Choosing moments to bound the energy of a C₁₁H₁₁ radical with one hexagon in the Pariser–Parr–Pople model

The molecule is C₁₁H₁₁, with the SMILES [CH2]C1=CC(=C)C(C=C)=CC1=C. Its 11 carbons, numbered in that order, have one π orbital each, and the 11 bonds are 1–2–3–4–5, 6–7–8, 9–10–11, 2–10, 4–6 and 6–9. The Hamiltonian is H = −t Σ hᵢⱼ + U Σ nᵢ↑nᵢ↓ + Σ Vᵢⱼ(nᵢ − 1)(nⱼ − 1), where hᵢⱼ = Σσ (c†ᵢσ cⱼσ + h.c.) hops along a bond. Here t = 2.4 eV and U = 8 eV. The geometry is idealized as flat, with bonds of 1.4 Å, regular rings, radial bonds from the rings and 120° angles in the chains; 4–6–7–8 is trans. The last sum has each pair of atoms once. At r Å apart, Vᵢⱼ is the screened form U/(2√(1 + 0.6117r²)) rounded to 0.01 eV, which at the shortest distances gives 2.70 eV at 1.40 Å, 1.87 eV at 2.42 Å and 1.66 eV at 2.80 Å.

E₀ is the lowest energy of this finite lattice model with 11 π electrons. Which of eight families of constraints raise a lower bound on it most?

Bounds are rounded outwards (lower ones down, upper ones up). Unless stated otherwise, gaps and percentages come from the printed numbers.

The Hückel levels are ±5.566, ±4.035, ±3.252, ±2.184, ±0.864 and 0 eV, so 11 free electrons leave an open shell, with one in the orbital at 0 eV, at a total of −31.80 eV. With the interaction, the best determinant found gives E₀ ≤ −18.352 eV, and a Lanczos vector of spin 1/2 over 213,444 determinants gives E₀ ≤ −20.131 eV. Their difference, 1.779 eV, serves as the correlation energy.

A ground state chosen with total Sᶻ = ½ makes the matrix ⟨A†B⟩ positive semidefinite for A, B in any list of operators, and has ⟨A†(Σnᵢ − 11)⟩ = ⟨A†(Sᶻ − ½)⟩ = 0, so the least ⟨H⟩ under these conditions is a lower bound. The first list has 1, cᵢσ, nᵢ, nᵢ↑nᵢ↓, cᵢ↑cᵢ↓, the spins Sᵢ and their adjoints. Averaging over particle–hole conjugation leaves 462 unknown moments, and the bound is −31.805 eV, which up to rounding is no better than dropping the interaction. No state has the optimal moments found. They make atom 10 empty, single and double with probabilities p₀ = 0.000, p₁ = 1.000 and p₂ = 0.000, for which Cauchy–Schwarz limits √(⟨h₂,₁₀⟩² + ⟨h₉,₁₀⟩² + ⟨h₁₀,₁₁⟩²) to √(8p₁)(√p₀ + √p₂) = 0.00, yet they have √(0.738² + 0.951² + 1.581²) = 1.99.

At atom 2 the equations of motion are
  [c₂↑, H] = −2.4c₁↑ − 2.4c₃↑ − 2.4c₁₀↑ + 8n₂↓c₂↑ + φc₂↑,
  [n₂↓c₂↑, H] = 8n₂↓c₂↑ + φn₂↓c₂↑ − 2.4(n₂↓c₁↑ − S⁻₂c₁↓ + c†₁↓c₂↑c₂↓) − 2.4(n₂↓c₃↑ − S⁻₂c₃↓ + c†₃↓c₂↑c₂↓) − 2.4(n₂↓c₁₀↑ − S⁻₂c₁₀↓ + c†₁₀↓c₂↑c₂↓),
where φ = 2.7(n₁ − 1) + 2.7(n₃ − 1) + 2.7(n₁₀ − 1) + 1.87(n₄ − 1) + … is the potential of the other atoms.
They suggest some of these eight candidates, each taken together with adjoints, spin-rotated images and i ↔ j:
- Hubbard operators: nᵢ↓cᵢ↑ on the 11 atoms
- hops: Σσ c†ᵢσ cⱼσ on the 11 bonds
- triplet pairs: cᵢ↑cⱼ↑ on the 11 bonds
- spin-dressed electrons: Sᶻᵢcⱼ↑ + S⁻ᵢcⱼ↓ on the 11 bonds
- pair-dressed holes: c†ⱼ↓cᵢ↑cᵢ↓ on the 11 bonds
- exchange operators: Sᵢ·Sⱼ on the 11 bonds
- assisted hops: Σσ (nᵢ,−σ − ½)c†ᵢσ cⱼσ on the 11 bonds
- three-site density matrices: ρ ⪰ 0 on the 15 connected triples

Each round tries every candidate left. The table gives the share of the remaining gap that it closes, and the best is kept. A row ends when its family is kept, and too large means over 3500 moments. Nothing tried in round 6 reaches 2%, so we stop there. Figures for sets whose bounds aren't printed use unrounded values.

candidate | round 1 | round 2 | round 3 | round 4 | round 5 | round 6
Hubbard operators | 79%
hops | 48% | 15% | 32% | 41%
triplet pairs | 0% | 0% | <0.1% | <0.1% | 0% | 0%
spin-dressed electrons | 0% | 32%
pair-dressed holes | 46% | 5% | 3% | 10% | 10%
exchange operators | 0% | 0% | 0% | 0% | 0% | too large
assisted hops | 42% | 1% | 7% | 1% | 8% | too large
three-site density matrices | 65% | 27% | 36%

round | added | moments | largest block | seconds for the kept set | E₀ ≥ | gap/correlation energy
1 | Hubbard operators | 627 | 22 | 0.2 | −22.545 | 136%
2 | spin-dressed electrons | 1258 | 44 | 1.3 | −21.765 | 92%
3 | three-site density matrices | 2353 | 44 | 9.3 | −21.178 | 59%
4 | hops | 2571 | 44 | 11 | −20.746 | 35%
5 | pair-dressed holes | 3327 | 66 | 17 | −20.684 | 31%

The spin-dressed electrons work together with the Hubbard operators: they raise the bound by under 0.001 eV in round 1, but by 0.780 eV in round 2. Once the Hubbard operators are in, the gain from three-site density matrices falls from 7.559 eV to 0.643 eV. Leaving one family out of the final set multiplies its gap by 1.42 (Hubbard operators), 2.1 (spin-dressed electrons), 1.37 (three-site density matrices), 1.71 (hops) and 1.11 (pair-dressed holes).

Here are some uncertified moments of the optima found, beside the trial state's. Spin correlations are left out where the energy needn't fix them yet.

moment | round 1 | round 2 | round 5 | trial state
⟨n₁↑n₁↓⟩ | 0.079 | 0.098 | 0.100 | 0.106
⟨n₂↑n₂↓⟩ | 0.174 | 0.180 | 0.175 | 0.178
⟨n₃↑n₃↓⟩ | 0.120 | 0.141 | 0.139 | 0.143
⟨n₄↑n₄↓⟩ | 0.174 | 0.181 | 0.175 | 0.179
⟨n₅↑n₅↓⟩ | 0.076 | 0.094 | 0.097 | 0.103
⟨n₆↑n₆↓⟩ | 0.161 | 0.175 | 0.170 | 0.175
⟨n₇↑n₇↓⟩ | 0.152 | 0.159 | 0.153 | 0.155
⟨h₁₂⟩ | 1.247 | 1.229 | 1.223 | 1.273
⟨h₂₃⟩ | 1.073 | 1.081 | 1.062 | 1.023
⟨h₂,₁₀⟩ | 0.810 | 0.803 | 0.787 | 0.729
⟨h₃₄⟩ | 1.059 | 1.071 | 1.050 | 1.028
⟨h₄₅⟩ | 1.222 | 1.195 | 1.201 | 1.245
⟨h₄₆⟩ | 0.862 | 0.853 | 0.824 | 0.764
⟨h₆₇⟩ | 0.950 | 0.889 | 0.823 | 0.769
⟨S₁·S₂⟩ | – | −0.296 | −0.297 | −0.313
⟨S₂·S₃⟩ | – | −0.222 | −0.214 | −0.196
⟨S₂·S₁₀⟩ | – | −0.123 | −0.106 | −0.091
⟨S₃·S₄⟩ | – | −0.219 | −0.210 | −0.197
⟨S₄·S₅⟩ | – | −0.286 | −0.289 | −0.302
⟨S₄·S₆⟩ | – | −0.145 | −0.125 | −0.099

With the multipliers checked in interval arithmetic, the families kept give −20.684 ≤ E₀ ≤ −20.131 eV. For the plain Hubbard model on the same graph, in units of t, here is the bracket with the first list and Hubbard operators, and the share of it that one more family closes. Families that would need 1800 moments or more in the original model are left out.

model | Hubbard, U = 1t | Hubbard, U = 2t | Hubbard, U = 4t
E₀ ≤ | −10.823 | −8.858 | −6.114
E₀ ≥ | −11.024 | −9.378 | −7.072
hops | 0% | 0% | 0%
triplet pairs | 0% | 0% | 0%
spin-dressed electrons | 56% | 57% | 56%
pair-dressed holes | 14% | 9% | 6%
exchange operators | 0% | 0% | 0%
assisted hops | 0% | 0% | 0%